Replacing the long-range repulsion in 1,2,4-triazine by a short-range lower bound

The molecule is C₃H₃N₃, with the SMILES c1cnncn1. Its six heavy atoms, numbered in that order, have one π orbital each, and the six bonds are 1–2–3–4–5–6 and 1–6. The Hamiltonian is H = −t Σ hᵢⱼ + Σ εᵢnᵢ + U Σ nᵢ↑nᵢ↓ + Σ Vᵢⱼ(nᵢ − 1)(nⱼ − 1), where hᵢⱼ = Σσ (c†ᵢσ cⱼσ + h.c.) hops along a bond. Here t = 2.4 eV and U = 11.13 eV. The site energy εᵢ is −2 eV on nitrogens 3, 4 and 6, and 0 elsewhere. The geometry is idealized as flat, with bonds of 1.4 Å and regular rings. The last sum has each pair of atoms once. At r Å apart, Vᵢⱼ is the Mataga–Nishimoto form U/(1 + Ur/14.4) rounded to 0.01 eV, which at the shortest distances gives 5.35 eV at 1.40 Å, 3.87 eV at 2.425 Å and 3.52 eV at 2.80 Å.

E₀ is the lowest energy of this finite Pariser–Parr–Pople model with six π electrons. How much of the repulsion can a short-range model keep, while staying below it as an operator?

Bounds are rounded outwards (lower ones down, upper ones up), and the uniform repulsion W is rounded down. Errors come from the printed numbers.

Up to one-body terms the repulsion is ½Σᵢⱼ Vᵢⱼnᵢnⱼ, with Vᵢᵢ = U. Its rows are:
atom 1: 11.13, 5.35, 3.87, 3.52, 3.87, 5.35
atom 2: 5.35, 11.13, 5.35, 3.87, 3.52, 3.87
atom 3: 3.87, 5.35, 11.13, 5.35, 3.87, 3.52
atom 4: 3.52, 3.87, 5.35, 11.13, 5.35, 3.87
atom 5: 3.87, 3.52, 3.87, 5.35, 11.13, 5.35
atom 6: 5.35, 3.87, 3.52, 3.87, 5.35, 11.13

Put xᵢ = nᵢ − ρᵢ, with ρ = (0.91, 0.93, 1.07, 1.09, 0.87, 1.13) rounded from the density of H's numerical ground state, so that Σxᵢ = 0; all eigenvalues below are on such neutral vectors. If V − W is positive semidefinite on them, dropping ½x·(V − W)x can only lower the energy. This is Onsager's argument, and it leaves the repulsion W and a one-body potential. The simpler model's ground state, tried in the full H, also gives an upper bound. A uniform on-site W can be as large as V's least eigenvalue, 4.650 eV, whose charge pattern is (0.41, −0.41, 0.41, −0.41, 0.41, −0.41). With W = 4.65 eV, the dropped term's mean in H's numerical ground state is spread over V's eigenvectors as follows.

eigenvalue v | ⟨x²⟩ along it | ½(v − 4.65)⟨x²⟩
4.650 | 0.6547 | 0.000
5.430 (2 modes together) | 0.9264 | 0.361
9.090 (2 modes together) | 0.4112 | 0.913

A small semidefinite program then chooses a W that is positive semidefinite on neutral vectors and makes that mean nearly least, and V − W ⪰ 0 is checked exactly after rounding. An on-site W tuned in the same way gave about the same mean as the uniform one, and is left out. The table has each entry where W isn't 0.

atom or pair | V | W up to one bond
1 | 11.13 | 7.26
2 | 11.13 | 7.26
3 | 11.13 | 7.26
4 | 11.13 | 7.26
5 | 11.13 | 7.26
6 | 11.13 | 7.26
1–2 | 5.35 | 1.83
1–6 | 5.35 | 1.83
2–3 | 5.35 | 1.83
3–4 | 5.35 | 1.83
4–5 | 5.35 | 1.83
5–6 | 5.35 | 1.83

Each interacting model's energy is certified by Cholesky factorization in every spin sector, in about 0.02 s. The best determinant found, which breaks spin symmetry with |n↑ − n↓| up to 0.22, gives −16.597 eV, which is 1.450 eV above the last row's upper bound. Errors are measured from that bound, as shares of this correlation energy.

W | largest eigenvalue of V − W | dropped term's mean in H's state | Σ⟨nᵢ↑nᵢ↓⟩ in the simpler model | E₀ ≥ | E₀ ≤ | lower bound's error
none (Hartree) | 9.09 | 5.906 | 1.51 | −25.473 | −16.547 | 512%
uniform on-site | 4.44 | 1.274 | 1.14 | −19.452 | −17.900 | 97%
up to one bond | 1.05 | 0.344 | 1.07 | −18.410 | −18.028 | 25%
all of V | 0.00 | 0.000 | 1.03 | −18.048 | −18.047 | –

Cutting V off in the fluctuations x, while keeping the one-body potential, isn't safe. Taking U alone or U and the bonds' Vᵢⱼ as W leaves least eigenvalues of −6.48 and −7.39 eV in V − W, and gives energies of about −14.006 and −18.331 eV, the first of which is above E₀.